Ising model on the square lattice, with J₁, J₂, J₃, J₅ and J₆

The infinite square lattice consists of the integer points (x, y), with metric R² = x² + y². Each site has a spin σ = ±1, and H = Σ J σᵢσⱼ, counting each pair once, with couplings labelled by symmetry class.

class | R² | example | pairs per site
1 | 1 | (0,0) to (1,0) | 2
2 | 2 | (0,0) to (1,1) | 2
3 | 4 | (0,0) to (2,0) | 2
5 | 8 | (0,0) to (2,2) | 2
6 | 9 | (0,0) to (3,0) | 2

Bound the ground-state energy per site, E₀, for (J₁, J₂, J₃, J₅, J₆) = (−3, −2, 1, −2, 2), (5, 5, −5, 5, −4), (6, 6, 5, −3, −4) and (3, −1, 1, 1, −2).

With spatial averages C = ⟨σᵢσⱼ⟩, the energy per site is E = 2J₁C₁ + 2J₂C₂ + 2J₃C₃ + 2J₅C₅ + 2J₆C₆. An inequality that holds in every state of a small cluster can be averaged over all the cluster's symmetry images. That makes it a linear constraint on these moments in any configuration, periodic or not. Below, a, b, c, … are the values on a cluster's sites, in order, and brackets give the classes of their pairs. Each step adds a constraint that the last optimum violates, and minimizes E again. The steps were picked from a wider search, with the final certificate known.

For (−3, −2, 1, −2, 2), E = −6C₁ − 4C₂ + 2C₃ − 4C₅ + 4C₆. Term by term, E ≥ −20 at the moments (C₁, C₂, C₃, C₅, C₆) = (1, 1, −1, 1, −1).
On the straight row a (0,0), b (1,0), c (2,0) [ab, bc in class 1; ac in 3], ⟨(a−b+c)²⟩ = 3 − 4C₁ + 2C₃ ≥ 1, as the sum is odd, so L₁ = 1 − 2C₁ + C₃ ≥ 0. It was −2 at the last optimum; now linear programming gives E ≥ −16 at (1, 1, 1, 1, −1).
On the straight row a (0,0), b (1,0), c (3,0) [ab in 1; bc in 3; ac in 6], (a−b+c)² ≥ 1 gives L₂ = 1 − C₁ − C₃ + C₆ ≥ 0. It was −2; now E ≥ −44/3 at (1/3, 1, −1/3, 1, −1).
On (0,0), (2,0), (1,1) [ac, bc in 2; ab in 3], (a+b−c)² ≥ 1 gives L₃ = 1 − 2C₂ + C₃ ≥ 0. It was −4/3; now E ≥ −12 at (1/3, 1/3, −1/3, 1, −1).
On a (1,0), b (2,0), c (0,2), d (−2,0) [ab in 1; bc, cd in 5; da in 6], one of a = b, b = c, c = d, d ≠ a must fail. Their failure rates obey (1 − C₁)/2 + 2(1 − C₅)/2 + (1 + C₆)/2 ≥ 1, or L₄ = 2 − C₁ − 2C₅ + C₆ ≥ 0. It was −4/3; now E ≥ −28/3 at (1/3, 1/3, −1/3, 1/3, −1).
The certificate is E + 28/3 = (4/3)L₁ + (4/3)L₂ + 2L₃ + 2L₄ + (2/3)(1 + C₆), in which no term is negative. From above, a search of periodic cells suggests σ = −1 only where x − y ≡ 0, 1, 2 mod 6 (6-site cell). Per cell 4 of 12, 4 of 12, 8 of 12, 4 of 12 and 12 of 12 pairs are antiparallel, which matches the optimum, so E₀ = −28/3.
Relative to the ordering energy (a uniformly random configuration’s energy minus this one’s), 28/3, the gap went 114%, 71%, 57%, 29%, 0, and dropping one constraint reopens it to 29% (L₁), 29% (L₂), 29% (L₃) or 29% (L₄). For general couplings the multipliers are (J₂ + 2J₃ + J₅ − 2J₁)/3 on L₁, (J₅ − 2J₁ − 2J₂ − 4J₃)/3 on L₂, −J₂ on L₃, −J₅ on L₄ and (2J₁ + 2J₂ + 4J₃ + 2J₅ + 6J₆)/3 on (1 + C₆). Varying J₆ alone, the proof holds for J₆ ≥ 5/3. Below 5/3 the structure is beaten by σ = +1 everywhere, with moments (1, 1, 1, 1, 1).

For (5, 5, −5, 5, −4), E = 10C₁ + 10C₂ − 10C₃ + 10C₅ − 8C₆. With L₁ to L₄, E ≥ −48 at (−1, −1, 1, −1, 1).
On the sites of L₂, (a+b−c)² ≥ 1 gives L₅ = 1 + C₁ − C₃ − C₆ ≥ 0. It was −2; now E ≥ −32 at (−1, −1, 1, −1, −1).
On (0,0), (1,1), (2,2) [ab, bc in 2; ac in 5], (a+b+c)² ≥ 1 gives L₆ = 1 + 2C₂ + C₅ ≥ 0. It was −2; now E ≥ −22 at (−1, 0, 1, −1, −1).
On (0,0), (2,0), (0,2) [ab, ac in 3; bc in 5], (b+c−a)² ≥ 1 gives L₇ = 1 − 2C₃ + C₅ ≥ 0. It was −2; now E ≥ −20 at (−1, 0, 0, −1, 0).
On (0,0), (1,0), (0,1) [ab, ac in 1; bc in 2], (a+b+c)² ≥ 1 gives L₈ = 1 + 2C₁ + C₂ ≥ 0. It was −1; now E ≥ −19 at (−1/2, 0, 0, −1, 1/2).
On a (1,0), b (−2,0), c (0,2), d (2,0) [da in 1; bc, cd in 5; ab in 6], one of a = b, b ≠ c, c ≠ d, d ≠ a must fail. Their failure rates obey (1 − C₆)/2 + 2(1 + C₅)/2 + (1 + C₁)/2 ≥ 1, or L₉ = 2 + C₁ + 2C₅ − C₆ ≥ 0. It was −1; now E ≥ −86/5 at (−2/5, −1/5, 1/5, −3/5, 2/5).
On a (−1,0), b (0,0), c (2,0), d (0,1), e (1,2) [ab, bd in 1; ad, de in 2; bc in 3; be, cd, ce in a further class 4, with R² = 5; ae in 5; ac in 6], ⟨(2a+2b−c+d+e)²⟩ = 11 + 12C₁ + 6C₂ − 4C₃ + 4C₅ − 4C₆ ≥ 1, so L₁₀ = 5 + 6C₁ + 3C₂ − 2C₃ + 2C₅ − 2C₆ ≥ 0. It was −2/5; now E ≥ −17 at (−3/10, −1/5, 1/5, −3/5, 1/2).
On a (1,0), b (2,0), c (0,1), d (1,1), e (0,2) [ab, ad, cd, ce in 1; ac, bd, de in 2; ae, bc in 4; be in 5], ⟨(a+b+c+d+e)²⟩ = 5 + 8C₁ + 6C₂ + 2C₅ + 4C₄ ≥ 1, so 2 + 4C₁ + 3C₂ + C₅ + 2C₄ ≥ 0. On a (0,−2), b (−2,0), c (0,0), d (1,0), e (0,1) [cd, ce in 1; de in 2; ac, bc in 3; ad, be in 4; ab in 5; ae, bd in 6], ⟨(c+d+e−a−b)²⟩ = 5 + 4C₁ + 2C₂ − 4C₃ + 2C₅ − 4C₆ − 4C₄ ≥ 1, so 2 + 2C₁ + C₂ − 2C₃ + C₅ − 2C₆ − 2C₄ ≥ 0. Adding these two cancels C₄ and leaves 4 + 6C₁ + 4C₂ − 2C₃ + 2C₅ − 2C₆ ≥ 0, or L₁₁ = 2 + 3C₁ + 2C₂ − C₃ + C₅ − C₆ ≥ 0. It was −3/5; now E ≥ −82/5 at (0, −1/5, 1/5, −3/5, 4/5).
On a (0,−1), b (−1,0), c (0,0), d (1,0), e (2,0), f (0,1), g (2,1), k (0,2), l (1,2), add these lines, whose means follow the arrows:
  ac + bc + de + fk → 4C₁
  ad + bf + dg + fl + gl − ab → 4C₂
  −(af + bd + ce + ck) → −4C₃
  2(ag + bl) + ek → 5C₅
  −2(ak + be) → −4C₆
  cg + cl − (el + gk) → 0, in class 4
Over 2⁹ states the least sum is −7, so L₁₂ = 7 + 4C₁ + 4C₂ − 4C₃ + 5C₅ − 4C₆ ≥ 0. It was −4/5; now E ≥ −46/3 at (0, −1/3, 1/3, −1/3, 2/3).
The certificate is E + 46/3 = (5/3)L₅ + (4/3)L₆ + L₇ + L₁₁ + (4/3)L₁₂. Take σ = −1 only where 3x + 2y ≡ 0, 1, 4 mod 6 (6-site cell). Per cell 6 of 12, 8 of 12, 4 of 12, 8 of 12 and 2 of 12 pairs are antiparallel, which matches the optimum, so E₀ = −46/3.
Relative to the ordering energy, 46/3, the gap went 213%, 109%, 43%, 30%, 24%, 12%, 11%, 7.0%, 0, and dropping one constraint reopens it to 4.3% (L₅), 7.0% (L₆), 8.7% (L₇), 4.3% (L₁₁) or 7.0% (L₁₂). As C₆ = 2/3 − (5/6)L₅ − (1/6)L₆ + (1/2)L₇ + (1/2)L₁₁ − (1/6)L₁₂, any configuration within ε of E₀ has 2/3 − (1/2)ε ≤ C₆ ≤ 2/3 + (1/2)ε.

For (6, 6, 5, −3, −4), E = 12C₁ + 12C₂ + 10C₃ − 6C₅ − 8C₆. With L₁ to L₁₂, E ≥ −36 at (0, −1, −1, 1, 1).
On the sites of L₃, (a+b+c)² ≥ 1 gives L₁₃ = 1 + 2C₂ + C₃ ≥ 0. It was −2; now E ≥ −30 at (−1/2, 0, −1, 1, 1).
On the sites of L₁, (a+b+c)² ≥ 1 gives L₁₄ = 1 + 2C₁ + C₃ ≥ 0. It was −1; now E ≥ −76/3 at (−1/3, −1/3, −1/3, 1, 1).
On a (0,1), b (0,−2), c (−2,0), d (1,0) [da in 2; bc in 5; ab, cd in 6], one of a = b, b = c, c = d, d ≠ a must fail. Their failure rates obey 2(1 − C₆)/2 + (1 − C₅)/2 + (1 + C₂)/2 ≥ 1, or L₁₅ = 2 + C₂ − C₅ − 2C₆ ≥ 0. It was −4/3; now E ≥ −20 at (−1/3, −1/3, −1/3, 1, 1/3).
On a (1,2), b (−1,0), c (2,0), d (0,2) [da in 1; ab, cd in 5; bc in 6], one of a = b, b = c, c = d, d ≠ a must fail. Their failure rates obey 2(1 − C₅)/2 + (1 − C₆)/2 + (1 + C₁)/2 ≥ 1, or L₁₆ = 2 + C₁ − 2C₅ − C₆ ≥ 0. It was −2/3; now E ≥ −58/3 at (0, 0, −1, 2/3, 2/3).
On the sites of L₂, (b+c−a)² ≥ 1 gives L₁₇ = 1 − C₁ + C₃ − C₆ ≥ 0. It was −2/3; now E ≥ −96/5 at (−1/5, −1/5, −3/5, 3/5, 3/5).
On the centred square a (0,−1), b (−1,0), c (0,0), d (1,0), e (0,1) [ac, bc, cd, ce in 1; ab, ad, be, de in 2; ae, bd in 3], ⟨(a+b+c+d+e)²⟩ = 5 + 8C₁ + 8C₂ + 4C₃ ≥ 1, so L₁₈ = 1 + 2C₁ + 2C₂ + C₃ ≥ 0. It was −2/5; now E ≥ −17 at (−1/4, 0, −1/2, 1/2, 3/4).
On (0,0), (3,0), (1,2) [ac in 4; bc in 5; ab in 6], (a−b+c)² ≥ 1 gives 1 − C₅ − C₆ + C₄ ≥ 0. On a (0,0), b (1,0), c (0,1), d (3,1), e (2,2) [ab, ac in 1; bc, de in 2; bd, be, ce in 4; ae in 5; cd in 6; ad in a further class 7, with R² = 10], ⟨(a+b+c−d−e)²⟩ = 5 + 4C₁ + 4C₂ − 2C₅ − 2C₆ − 6C₄ − 2C₇ ≥ 1, so 2 + 2C₁ + 2C₂ − C₅ − C₆ − 3C₄ − C₇ ≥ 0. On a (0,0), b (2,0), c (0,1), d (3,1), e (1,2) [ac in 1; bd, ce in 2; ab in 3; ae, bc, be, de in 4; cd in 6; ad in 7], ⟨(a+b−c+d−e)²⟩ = 5 − 2C₁ + 4C₂ + 2C₃ − 2C₆ − 8C₄ + 2C₇ ≥ 1, so 2 − C₁ + 2C₂ + C₃ − C₆ − 4C₄ + C₇ ≥ 0. Adding these three with weights 7, 1 and 1 cancels C₄ and C₇ and leaves L₁₉ = 11 + C₁ + 4C₂ + C₃ − 8C₅ − 9C₆ ≥ 0. It was −1/2; now E ≥ −84/5 at (−1/5, 0, −3/5, 3/5, 3/5).
The certificate is E + 84/5 = (7/5)L₁₄ + (7/5)L₁₆ + 3L₁₇ + (26/5)L₁₈ + (2/5)L₁₉. Take σ = −1 only where 9x − y ≡ 0, 1, 3, 4, 6, 7, 10, 13, 14, 17 mod 20 (20-site cell). Per cell 24 of 40, 20 of 40, 32 of 40, 8 of 40 and 8 of 40 pairs are antiparallel, which matches the optimum, so E₀ = −84/5.
Relative to the ordering energy, 84/5, the gap went 114%, 79%, 51%, 19%, 15%, 14%, 1.2%, 0, and dropping one constraint reopens it to 4.2% (L₁₄), 2.6% (L₁₆), 11% (L₁₇), 12% (L₁₈) or 1.2% (L₁₉). For general couplings the multipliers are (6J₁ − 5J₂ − 2J₃ + 7J₅ − 8J₆)/5 on L₁₄, (8J₃ + 12J₆ − 4J₁ − 13J₅)/5 on L₁₆, 2J₃ + J₆ − J₁ − J₅ on L₁₇, (5J₂ + 4J₃ + 6J₆ − 2J₁ − 4J₅)/5 on L₁₈ and (J₁ − 2J₃ + 2J₅ − 3J₆)/5 on L₁₉. Varying J₃ alone, the proof holds for 33/8 ≤ J₃ ≤ 6. Above 6 the structure is beaten by σ = −1 only where x − y ≡ 0, 1 mod 4 (4-site cell), with moments (0, 0, −1, 1, 0).

For (3, −1, 1, 1, −2), E = 6C₁ − 2C₂ + 2C₃ + 2C₅ − 4C₆. With L₁ to L₁₉, E ≥ −8 at (−1/3, 1/3, −1/3, −1/3, 1).
On a (2,1), b (3,0), c (0,0), d (0,3) [ab in 2; da in 5; bc, cd in 6], one of a = b, b = c, c = d, d ≠ a must fail. Their failure rates obey (1 − C₂)/2 + 2(1 − C₆)/2 + (1 + C₅)/2 ≥ 1, or L₂₀ = 2 − C₂ + C₅ − 2C₆ ≥ 0. It was −2/3; now E ≥ −7 at (−1/2, 1/2, 0, −1/2, 1/2).
On the sites of L₆, (a−b+c)² ≥ 1 gives L₂₁ = 1 − 2C₂ + C₅ ≥ 0. It was −1/2; now E ≥ −76/11 at (−5/11, 3/11, −1/11, −5/11, 7/11).
On the centred square a (0,0), b (2,0), c (1,1), d (0,2), e (2,2) [ac, bc, cd, ce in 2; ab, ad, be, de in 3; ae, bd in 5], ⟨(a+b−c+d+e)²⟩ = 5 − 8C₂ + 8C₃ + 4C₅ ≥ 1, so L₂₂ = 1 − 2C₂ + 2C₃ + C₅ ≥ 0. It was −2/11; now E ≥ −48/7 at (−3/7, 1/7, −1/7, −3/7, 5/7).
On a (1,−1), b (0,0), c (1,0), d (2,0), e (−1,1), f (0,1), g (1,1), k (2,1), l (3,1), m (0,2), o (1,2), p (2,2), r (1,3), add:
  2(ac + ef + kl + or) → 8C₁
  cf + ck + fo + ko − 2(ab + ad + be + bg + dg + dl + em + gm + gp + lp + mr + pr) → −20C₂
  2(ag + bd + bm + dp + eg + gl + gr + mp) − 2(co + fk) → 12C₃
  5(ae + al + er + lr) + 2(bp + dm) → 24C₅
  −6(ao + cr + ek + fl) → −24C₆
  2(bk + bo + cm + cp + df + do + fp + km) − 2(af + ak + ce + cl + eo + fr + kr + lo) → 0, in class 4
Over 2¹³ states the least sum is −32, so L₂₃ = 8 + 2C₁ − 5C₂ + 3C₃ + 6C₅ − 6C₆ ≥ 0. It was −6/7; now E ≥ −27/4 at (−3/8, 1/4, −1/4, 0, 7/8).
The certificate is E + 27/4 = L₅ + (19/8)L₁₄ + (9/8)L₂₀ + (1/8)L₂₂ + (1/8)L₂₃. Take σ = +1 only where x − y ≡ 0 mod 3 (3-site cell). Per cell 4 of 6, 2 of 6, 4 of 6, 2 of 6 and 0 of 6 pairs are antiparallel, and the moments are (−1/3, 1/3, −1/3, 1/3, 1), so −27/4 ≤ E₀ ≤ −20/3. The gap, (1/8)·(2/3) = 1/12, comes from L₂₃ = 2/3. The search did not close it.
Relative to the ordering energy, 20/3, the gap went 20%, 5.0%, 3.6%, 2.9%, 1.3%, and dropping one constraint widens it to 12% (L₅), 12% (L₁₄), 2.9% (L₂₀), 1.5% (L₂₂) or 2.9% (L₂₃). The simpler choice of σ = −1 only where x + y ≡ 0 mod 2 (2-site √2×√2 cell) has moments (−1, 1, 1, 1, −1), so the certificate's nonzero terms are L₂₀ = 4, L₂₂ = 2 and L₂₃ = 16, and it lies (9/8)·4 + (1/8)·2 + (1/8)·16 = 27/4 above the lower bound.

The searches whose results were kept took 2 s.